Weighted clusters for the spin-1/2 Heisenberg model on a five-coordinated tetragonal net, J = (0.5, 1, 1)

Spins 1/2 sit on an infinite five-coordinated tetragonal net. Its 3D cell has four sites (A1 to A4), and A4(0,1,1) is A4 shifted by (0,1,1) cells. Each cell's ten bonds form three symmetry classes:
class 1, J₁ = 0.5: A1–A4, A1–A4(0,1,1), A2–A3(0,1,0), A2–A3(0,0,1) (making chains)
class 2, J₂ = 1: A1–A2, A1–A3(1,0,1), A2–A4(−1,1,0), A3–A4 (making chains)
class 3, J₃ = 1: A1–A4(0,0,1), A2–A3 (making dimers)
H = Σ J Sᵢ·Sⱼ counts each bond once, with ħ = 1. Bound the ground-state energy per site, e.

Bounds are rounded outwards (lower ones down, upper ones up), and a tiny safety margin can shift even round values. Unless stated otherwise, gaps and percentages come from the printed numbers.

Let c₁, c₂, c₃ be the means of ⟨S·S⟩ over each class. Then e = 0.5 c₁ + c₂ + 0.5 c₃. Adding angular momenta shows c₁ + 2c₂ + c₃ ≥ −3/2 on a four-arm star (A1, A2, A4, A4(0,0,1), A3(1,0,1)). Multiplying by 0.5 gives e ≥ −0.7500.

Any state bounds e from above. These repeat a unit along the given cell vectors, perhaps with commuting or disjoint gates on top, so that interval arithmetic can evaluate them on the infinite lattice.
optimized unit | repeated by | e ≤
eight unentangled spins | (2,−1,1) (0,1,0) (0,0,1) | −0.5 + 10⁻⁶
eight spins with 20 commuting gates exp(−iθSᶻSᶻ), one a bond, in local axes | (2,−1,1) (0,1,0) (0,0,1) | −0.6229
one 16-site cluster | (2,0,1) (0,1,1) (0,1,−1) | −0.5907
one 16-site cluster joined by four 4-site gates | (2,−1,1) (0,1,0) (0,0,2) | −0.6290

For Anderson's cluster bound, spread one cell's total couplings, 2 for c₁, 4 for c₂ and 2 for c₃, over the matching terms in a cluster, to make an operator W. Averaged over its symmetry copies, ⟨W⟩ = 4e in the ground state, so e ≥ λ/4 for its lowest eigenvalue λ. The weights can be tuned, and other terms added with weights that cancel over equivalent places, since neither changes that average. These are six of 50 clusters tried with tuned weights, each the best trade-off of bound and simplicity in its size range, except III, picked as a weaker contrast:
I, A1 with its five neighbours: A1, A4(0,0,1), A2, A3(1,0,1), A4, A4(0,1,1)
II, A1 with its five neighbours and two further sites: A1, A4(0,0,1), A2, A3(1,0,1), A4, A4(0,1,1), A3(0,0,1), A2(1,−1,1)
III, a hexagon with four of its 18 neighbours: A1, A4, A1(0,0,−1), A4(0,1,0), A1(0,1,0), A4(0,1,1), A3, A2(0,1,0), A3(1,0,0), A2(1,0,1)
IV, a class-3 bond with its eight neighbours and one further site: A1, A4(0,0,1), A3(0,0,1), A2, A3(1,0,1), A2(1,−1,1), A1(0,−1,0), A1(0,0,1), A4, A4(0,1,1), A2(0,0,1)
V, a class-3 bond with its eight neighbours and three further sites: A1, A4(0,0,1), A3(0,0,1), A2, A3(1,0,1), A2(1,−1,1), A1(0,−1,0), A1(0,0,1), A4, A4(0,1,1), A2(0,0,1), A2(1,0,1), A3
VI, a class-3 bond with its eight neighbours and four further sites: A1, A4(0,0,1), A2, A3(0,0,1), A3(1,0,1), A2(1,−1,1), A4, A1(0,−1,0), A1(0,0,1), A4(0,1,1), A3, A2(0,0,1), A2(1,0,1), A3(1,−1,1)

The table has certified lower bounds on e, with the number of free weights in brackets. The gap is from a row's best bound to the best trial state's energy, relative to that energy's magnitude, 0.6290.
cluster | sites | bonds by class | equal weights | tuned weights | added pair terms | added four-site terms | gap | seconds
I | 6 | 2+2+1 | −0.7216 | none free | −0.7188 (1) | none free | 14% | <0.1
II | 8 | 4+4+1 | −0.7768 | −0.7165 (2) | −0.7162 (5) | −0.7162 (13) | 14% | 0.2
III | 10 | 4+4+2 | −0.8788 | none free | −0.8787 (1) | none free | 40% | 0.1
IV | 11 | 6+5+2 | −0.7687 | −0.7119 (10) | −0.7052 (37) | not run | 12% | 0.9
V | 13 | 6+7+4 | −0.7992 | −0.7071 (14) | −0.6980 (57) | not run | 11% | 11
VI | 14 | 6+8+5 | −0.8140 | −0.7064 (3) | −0.6979 (7) | not run | 11% | 2
On VI, tuned weights close 58% of the gap from −0.8140 and added pair terms 4.6%. The 8 sites of II beat the 10 of III by 0.1625.

Number the sites of VI from 1 to 14. Each row's terms share its weight evenly.
for | terms | equal weight | mean in a ground state of that W | tuned weight
c₁ | 1–7, 1–10, 2–8, 2–9 | 4/3 | −0.257 | 2
c₁ | 3–4, 5–6 | 2/3 | −0.386 | 0
c₂ | 1–3, 1–5, 2–4, 2–6 | 2 | −0.392 | 3.9
c₂ | 7–11, 8–14, 9–12, 10–13 | 2 | −0.628 | 0.1
c₃ | 1–2 | 0.4 | −0.256 | 1.7
c₃ | 3–11, 4–12, 5–13, 6–14 | 1.6 | −0.321 | 0.3
Equal weights let c₂ be −0.628 on 7–11 but −0.392 on the equivalent 1–3. Tuning gives these two terms the weights 0.025 and 0.98, and both means become −0.392 in a mixture of the tuned W's lowest states. For total Sᶻ = 0, 1, 2, 3, 4, W's lowest levels are −2.8256, −2.8062, −2.7629, −2.6857, −2.5612, and no other sector goes below the least of them. With these rounded weights, interval Cholesky factorization proves W ≥ −2.8256, so e ≥ −0.7064.

That optimum still tells apart operators that the lattice makes equivalent. Added terms equalize the sets (a) and (b) in turn, each the best of up to four tried, using three of the four further free weights.
set | added terms | mean just before its turn | weight
(a) | S·S on 1–4, 1–6, 2–3, 2–5 | 0.224 | −0.43
(a) | S·S on 1–11, 1–13, 2–12, 2–14 | 0.214 | −1.03
(a) | S·S on 3–7, 4–9, 5–10, 6–8 | 0.244 | 1.46
(b) | S·S on 1–8, 1–9, 2–7, 2–10 | 0.206 | −0.46
(b) | S·S on 3–12, 4–11, 5–14, 6–13 | 0.221 | 0.46
The six earlier weights are now 2.06, −0.06, 3.89, 0.11, 1.82, 0.18. With this rounding, W ≥ −2.7925, so e ≥ −0.6982, a gain of 0.0082. With unrounded weights, the two steps bring 84% and 16% of the gain. The table's −0.6979 comes from a separate certificate, with all seven free weights tuned to seven decimals.

The best lower bound is the table's entry for VI with added pair terms, whose certificate isn't printed. So −0.6979 ≤ e ≤ −0.6290, which is 0.1290 to 0.1979 below the unentangled state's −0.5. Quantum Monte Carlo on 1536 sites at temperature 1/40 gives an uncertified −0.6394 ± 0.0001, 85% of the way from the lower bound to the upper.
uncertified mean | optimum of cluster VI | best trial state | difference × coefficient in e
c₁ | −0.2687 | −0.2216 | 0.0236
c₂ | −0.3864 | −0.3450 | 0.0414
c₃ | −0.3543 | −0.3464 | 0.0040
The last column adds up to 0.0690, which differs from cluster VI's gap of 0.0689 owing to rounding.

Retuning cluster V, without added terms, at other values of J₁ gives these bounds, beside its uncertified means:
J₁ | e ≥ | c₁ | c₂ | c₃
−0.1 | −0.5798 | −0.13 | −0.42 | −0.35
0.1 | −0.6126 | −0.19 | −0.41 | −0.36
0.3 | −0.6557 | −0.24 | −0.40 | −0.36
0.7 | −0.7656 | −0.31 | −0.37 | −0.35
0.9 | −0.8303 | −0.34 | −0.36 | −0.34
1.3 | −0.9752 | −0.38 | −0.32 | −0.31
Used as a trial state at another J₁, the original ground state has energy e + (c₁)(J₁ − 0.5), which can't be below that row's bound. Since e ≤ −0.6290, J₁ = 1.3 gives c₁ ≥ (−0.9752 + 0.6290)/0.8 ≥ −0.433 and J₁ = −0.1 gives c₁ ≤ (−0.5798 + 0.6290)/(−0.6) ≤ −0.082.